A strict-correlation bound on the ground state of six electrons hopping on 6 sites of a honeycomb lattice

A finite lattice model has six spin-½ electrons, at most two per site. Along two unit vectors at 60°, the sites are A (2,0), B (2,1), C (3,1), D (0,2), E (1,2), F (1,3):

    A
     B C
  D E
     F

The Coulomb pair energy 120/r is rounded to w = 120, 69, 60, 45 at squared distances r² = 1, 3, 4, 7. A pair on one site has w = 180. A trap 36r² around B gives the rounded site energies v = A 36, B 0, C 36, D 108, E 36, F 108. With n_i counting the particles on site i, the Hamiltonian is Ĥ = T + Σ v_i n_i + W, where W is the total repulsion and T hops with amplitude −t = −50 along the bonds AB, BC, BE, DE, EF. E₀ is its lowest eigenvalue.

Bounds are rounded outwards (lower ones down, upper ones up). Gaps come from the printed numbers.

The pair energies are
    A   B   C   D   E   F
A 180 120  69  60  69  45
B     180 120  69 120  69
C         180  45  69  60
D             180 120  69
E                 180 120
F                     180

Upper bounds. Without hopping, the best configuration (list of occupied sites) is AACCDF, with repulsion 1125 and site energy 360, so E₀ ≤ 1485. A trial vector from diagonalizing 400 states of least |S_z| gives E₀ ≤ 1292.53, with ⟨n⟩ = A 1.23, B 0.62, C 1.23, D 1.06, E 0.78, F 1.06 (rounding makes them total 5.98). Gaps are relative to the 192.47 that hopping gains.

Lower bounds. For any potential u, Ĥ = (T + Σ (v_i + u_i) n_i) + (W − Σ u_i n_i). The first part describes free fermions, and is at least the sum of its lowest filled levels, which are rounded down here. The second is classical, and is at least its minimum over the 141 configurations.
1. Take u = 0. The filled levels sum to −2·74.96 + 2·3.76 + 2·36.00 = −70.40. The classical minimum is 1101, at AACDFF (tied with ACCDDF). So E₀ ≥ 1030.60 (gap 136%).
2. Take u = −v, which leaves bare hopping. The filled levels sum to −2·100.00 − 2·50.00 + 2·0.00 = −300.00. The classical minimum is 1125 + 360 = 1485, at AACCDF. So E₀ ≥ 1185.00 (gap 56%).
3. Take the mean field of the trial occupations, Σ_{j≠i} w_ij ⟨n_j⟩ + 90⟨n_i⟩, rounded and shifted: u = (1, 157, 1, 0, 135, 0). The filled levels sum to 2·0.36 + 2·37.00 + 2·59.67 = 194.06. The classical minimum is 1224 − 294 = 930, at ABCDEF. So E₀ ≥ 1124.06 (gap 88%).
4. Maximize over u, which is Kohn–Sham theory with the strictly correlated functional, and round: u = (72, 147, 72, 0, 96, 0). The filled levels sum to 2·27.12 + 2·67.27 + 2·108.00 = 404.78. The classical minimum is 1200 − 363 = 837, at AABCDF (tied with AACCDF, AACDEF, ABCCDF, ABCDEF and ACCDEF). So E₀ ≥ 1241.78 (gap 26%).

Before u is rounded, mixtures of the free ground states and of the classical minima share one density, A 1.18, B 0.77, C 1.18, D 1.00, E 0.86, F 1.00 (uncertified; rounding makes them total 5.99). The gap of 50.75 has two sources: the trial vector lies 14.95 above step 4's sum of levels and 35.80 above its classical minimum. Eight of the vector's likeliest configurations are
configuration | repulsion W | Σu | W − Σu above its minimum | probability
ABCDEF | 1224 | 387 | 0 | 0.193
AACDEF | 1149 | 312 | 0 | 0.116
ACCDEF | 1149 | 312 | 0 | 0.116
ABCDDF | 1149 | 291 | 21 | 0.063
ABCDFF | 1149 | 291 | 21 | 0.063
ACCDDF | 1101 | 216 | 48 | 0.031
AACDFF | 1101 | 216 | 48 | 0.031
AACDDF | 1116 | 216 | 63 | 0.027

Changing the hopping, with u optimized anew and each gap relative to that hopping's gain:
t | E₀ ≥, with u = 0 | E₀ ≥, best u | E₀ ≤ | gap
2 | 1244.1 | 1483.929 | 1484.414 | 83%
8 | 1232.9 | 1469.32 | 1476.05 | 75%
20 | 1187.2 | 1413.10 | 1438.51 | 55%
50 | 1030.6 | 1241.78 | 1292.53 | 26%
80 | 858.5 | 1064.10 | 1125.20 | 17%
200 | 147.0 | 346.43 | 422.82 | 7.2%